Three lower bounds compared for a hindered plane rotor

(a) A plane rotor has H = −d²/dθ² + V with V = (1/4) cos 2θ + 2 cos 4θ, on 2π-periodic functions and in units of its rotational constant. E₀ is its lowest energy among states odd in θ. Bound E₀ by a solvable potential, by a factorization and by Temple's inequality.
(b) As in (a), with V = cos 2θ + 2 cos 4θ.

Bounds are rounded outwards (lower ones down, upper ones up), and energy variances are rounded up. Gaps, percentages and ratios of misses come from the rounded numbers as printed.

(a) Writing ψ = f(θ) sin θ turns H into −∇² + V on f, where ∇²f = f″ + 2f′ cot θ, with weight sin²θ, and V gains the constant 1. With c = cos θ ∈ [−1, 1] and the constant 1 included, V = 16c⁴ − 31c²/2 + 11/4.

Without V, level n is n(n + 2). Since
  V + 9/8 = 16c⁴ − 31c²/2 + 31/8 = 16(c² − 31/64)² + 31/256 ≥ 0
min–max gives E₀ ≥ −9/8.

For real W(θ), integrating ‖f′ + Wf‖² by parts gives H = A†A + U, with A = d/dθ + W and U = V + div W − W², where div W = W′ + 2W cot θ. As A†A ≥ 0, E₀ ≥ inf U, and a number lies under U if the difference can be written with no negative term. With W = (bc³ + ac) sin θ, U = b²c⁸ + (2ab − b²)c⁶ + (a² − 2ab + 6b + 16)c⁴ + (−a² + 4a − 3b − 31/2)c² + 11/4 − a, and inf U is largest near a = 1.79 and b = −2.66. For W = (11c/6 − 8c³/3) sin θ,
  div W = −16c⁴ + 46c²/3 − 11/6 and W² = −64c⁸/9 + 152c⁶/9 − 473c⁴/36 + 121c²/36
  U = 64c⁸/9 − 152c⁶/9 + 473c⁴/36 − 127c²/36 + 11/12
  U − 3/5 = (64/9)(c⁴ − 19c²/16 + 1/5)² + (4/15)(c² − 9/32)² + 641/57600 ≥ 0
so E₀ ≥ 3/5 = 0.6.

Let E₁ be the next level in this sector. Without V, level n is n(n + 2). Since
  V + 257/256 = 16c⁴ − 31c²/2 + 961/256 = 16(c² − 31/64)² ≥ 0
min–max gives E₁ ≥ 3 − 257/256 = 511/256 > 23/12. If E₁ ≥ ρ, then (H − E₀)(H − ρ) ≥ 0, so a state of mean energy η < ρ and variance σ² gives Temple's bounds η − σ²/(ρ − η) ≤ E₀ ≤ η.

For f = 1 + c², (H − 1)f = 16c⁶ + c⁴/2 − 23c²/4 − 1/4. Averaging over the normalized measure, ⟨cⁿ⁺²⟩/⟨cⁿ⟩ = (n + 1)/(n + 4) and odd moments vanish, so ⟨c²⟩ = 1/4, ⟨c⁴⟩ = 1/8, ⟨c⁶⟩ = 5/64, ⟨c⁸⟩ = 7/128, ⟨c¹⁰⟩ = 21/512 and ⟨c¹²⟩ = 33/1024. Then
  ‖f‖² = ⟨c⁴ + 2c² + 1⟩ = 1/8 + 1/2 + 1 = 13/8
  (f, (H − 1)f) = ⟨16c⁸ + 33c⁶/2 − 21c⁴/4 − 6c² − 1/4⟩ = 7/8 + 165/128 − 21/32 − 3/2 − 1/4 = −31/128
  ‖(H − 1)f‖² = ⟨256c¹² + 16c¹⁰ − 735c⁸/4 − 55c⁶/4 + 525c⁴/16 + 23c²/8 + 1/16⟩ = 33/4 + 21/32 − 5145/512 − 275/256 + 525/128 + 23/32 + 1/16 = 1365/512
so η = 1 + (−31/128)/(13/8) = 177/208 and σ² = (1365/512)/(13/8) − (31/208)² < 1.62. Thus E₀ ≥ 177/208 − 1.62/(23/12 − 177/208) > −0.670.

So 0.600 ≤ E₀ ≤ 0.851, a gap of 9.2% of the height above the bottom of the well (2.74). Numerically (uncertified) E₀ ≈ 0.7398. On the same scale the lower bounds −1.125, 0.600 and −0.670 miss it by 68%, 5.1% and 51%, and the upper by 4.1%. Here the factorization comes 1.4098/0.1398 ≈ 10 times closer than Temple's inequality.

(b) With c = cos θ ∈ [−1, 1] and the constant 1 included, V = 16c⁴ − 14c² + 2.

Without V, level n is n(n + 2). Since
  V + 17/16 = 16c⁴ − 14c² + 49/16 = 16(c² − 7/16)² ≥ 0
min–max gives E₀ ≥ −17/16.

With W = (bc³ + ac) sin θ, U = b²c⁸ + (2ab − b²)c⁶ + (a² − 2ab + 6b + 16)c⁴ + (−a² + 4a − 3b − 14)c² + 2 − a, and inf U is largest near a = 1.45 and b = −2.64. For W = (36c/25 − 13c³/5) sin θ,
  div W = −78c⁴/5 + 339c²/25 − 36/25 and W² = −169c⁸/25 + 1781c⁶/125 − 5976c⁴/625 + 1296c²/625
  U = 169c⁸/25 − 1781c⁶/125 + 6226c⁴/625 − 1571c²/625 + 14/25
  U − 7/20 = (c² − 1/5)²[(169/25)(c² − 111/130)² + 5549/57500] + (28/575)(c² − 43/100)² ≥ 0
so E₀ ≥ 7/20 = 0.35.

Without V, level n is n(n + 2). Since
  V + 17/16 = 16c⁴ − 14c² + 49/16 = 16(c² − 7/16)² ≥ 0
min–max gives E₁ ≥ 3 − 17/16 = 31/16 > 15/8.

For f = 1, (H − 2)f = 16c⁴ − 14c². Averaging over the normalized measure, ⟨cⁿ⁺²⟩/⟨cⁿ⟩ = (n + 1)/(n + 4) and odd moments vanish, so ⟨c²⟩ = 1/4, ⟨c⁴⟩ = 1/8, ⟨c⁶⟩ = 5/64 and ⟨c⁸⟩ = 7/128. Then
  (f, (H − 2)f) = ⟨16c⁴ − 14c²⟩ = 2 − 7/2 = −3/2
  ‖(H − 2)f‖² = ⟨256c⁸ − 448c⁶ + 196c⁴⟩ = 14 − 35 + 49/2 = 7/2
so η = 2 − 3/2 = 1/2 and σ² = 7/2 − (3/2)² = 5/4. Thus E₀ ≥ 1/2 − (5/4)/(15/8 − 1/2) = −9/22 > −0.410.

So 0.350 ≤ E₀ ≤ 0.500, a gap of 6.0% of the height above the bottom of the well (2.49). Numerically (uncertified) E₀ ≈ 0.4276. On the same scale the lower bounds −1.063, 0.350 and −0.410 miss it by 60%, 3.1% and 34%, and the upper by 2.9%. Here the factorization comes 0.8376/0.0776 ≈ 11 times closer than Temple's inequality.